Relaxation of a shock in a biased exclusion process with up to 2 particles a site

A particle hops from a site with a to a neighbour with b at rate u(a)v(b) times 4/5 to the right and 1/5 to the left, where u(1…2) = 1, 2 and v(0…1) = 3, 4. Detailed balance makes minus the generator similar to a symmetric H = Σhᵢ on the infinite chain. Bound Δ, the infimum of its positive spectrum over finite changes to the empty chain, the full chain and the kink that is empty on the left and full on the right.

All bounds are rounded outwards (lower ones down, upper ones up). The percentage width comes from the printed bounds, as does the percentage after “more than”, which is rounded up.

By occupations, minus the generator has these nonzero blocks on one bond:
01 10: [[3,−3], [−12,12]]/5, eigenvalues 0, 3
02 11 20: [[6,−6,0], [−16,20,−4], [0,−24,24]]/5, characteristic polynomial x(25x² − 250x + 552), eigenvalues 0, (25 − √73)/5, (25 + √73)/5
12 21: [[8,−8], [−32,32]]/5, eigenvalues 0, 8
The largest eigenvalue of any block is at most 8. The slowest blocks on two bonds are
001 010 100: [[3,−3,0], [−12,15,−3], [0,−12,12]]/5, eigenvalues 0, 9/5, 21/5
002 011 020 101 110 200: [[6,−6,0,0,0,0], [−16,23,−4,−3,0,0], [0,−24,30,0,−6,0], [0,−12,0,15,−3,0], [0,0,−16,−12,32,−4], [0,0,0,0,−24,24]]/5, eigenvalues 0, 1.91, 3.63, 4.47, 6.67, …
012 021 102 111 120 201 210: [[11,−8,−3,0,0,0,0], [−32,38,0,−6,0,0,0], [−12,0,18,−6,0,0,0], [0,−16,−16,40,−4,−4,0], [0,0,0,−24,32,0,−8], [0,0,0,−24,0,27,−3], [0,0,0,0,−32,−12,44]]/5, eigenvalues 0, 2.54, 3.90, 5.44, 7.57, …
022 112 121 202 211 220: [[6,−6,0,0,0,0], [−16,28,−8,−4,0,0], [0,−32,40,0,−8,0], [0,−24,0,30,−6,0], [0,0,−32,−16,52,−4], [0,0,0,0,−24,24]]/5, eigenvalues 0, 2.56, 4.43, 6.53, 8.58, …
122 212 221: [[8,−8,0], [−32,40,−8], [0,−32,32]]/5, eigenvalues 0, 24/5, 56/5

Upper bounds. A lone particle or hole has the band w(1 − (4/5)cos k), with w = 3 or 8, so Δ ≤ 3/5. A kink's sector has exactly one zero mode, so by min–max the second level of any truncation is at least Δ. The configurations …00122…, …001022…, …002122…, …0010022…, …0011122…, …0022122… give [[11,−3,−8,0,0,0], [−12,21,0,−3,−6,0], [−32,0,46,0,−6,−8], [0,−12,0,21,0,0], [0,−16,−16,0,51,0], [0,0,−32,0,0,46]]/5, whose lowest level is about 0.238 and whose second is at most 3.08. A droplet, a few particles in the empty chain or holes in the full one, has no zero mode, so its first level counts. It is taken up to translation, at k = 0. Keeping more and more configurations:
sector of | configurations kept | Δ ≤ | seconds, including any abandoned larger truncations
…0022… | 5, 19, 147 | 3.85, 1.80, 0.931 | 1
…00122… | 6, 22, 164 | 3.08, 1.73, 0.928 | 0.6
…00200… | 3, 5, 9, 15, 31 | 1.88, 1.49, 1.31, 1.25, 1.22 | 0.04
…002100… | 8, 19, 53, 134, 526 | 2.64, 2.19, 1.98, 1.90, 1.84 | 1
…22022… | 3, 5, 9, 15, 31 | 3.24, 2.78, 2.66, 2.65, 2.65 | 0.04
…220122… | 8, 19, 53, 134, 526 | 3.86, 3.42, 3.33, 3.33, 3.33 | 1

Lower bounds. Let εₘ be the least nonzero level of m consecutive terms with open ends. Terms more than 1 apart commute, so their products are ≥ 0, and ‖h‖ ≤ 8. Squaring the block and adding its translates, as Knabe did, then gives Δ ≥ (mεₘ − 8)/(m − 1), which no length below makes positive. More flexibly, a semidefinite program makes Σᵢⱼhᵢhⱼ/(m − |i − j|) − γΣhᵢ/m + Y⊗1 − 1⊗Y ≥ 0 on the block, where Y acts on the excited states of m − 1 terms, within each class of strings that they connect. Over all translates Y cancels and only distant products are missing, so H² ≥ γH and Δ ≥ γ.
m | largest matrix | εₘ ≥ | particles in it | unknowns in Y | γ | seconds
2 | 7 | 9/5 | 1 | 5 | 0.599999 | 0.02
3 | 19 | 1.302 | 1 | – | not run | <0.01
4 | 51 | 1.058 | 1 | – | not run | 0.01
5 | 141 | 0.9215 | 1 | – | not run | 0.05
6 | 393 | 0.8376 | 1 | – | not run | 0.5

What mattered at m = 2. Each version of that inequality is limited by a worst block state (uncertified), whose products at distance 0, 1, … add up to about the best γ, in units of its energy. With Y = 0 it has 64, 36% of its energy on successive terms, whereas Y forces equal shares.
version | % of its energy in the leading parts of h, by particles n on the bond | products by distance | γ
Y = 0 | n = 2: 70, n = 3: 30 | 4.844, −4.312 | 0.532
full | n = 1: 100 | 3.000, −2.400 | 0.599999

So 0.599999 ≤ Δ ≤ 3/5, a width of under 0.001% of the upper bound. No kink or droplet has a positive level more than 0.00017% below the lower of the lone particle's and hole's bands.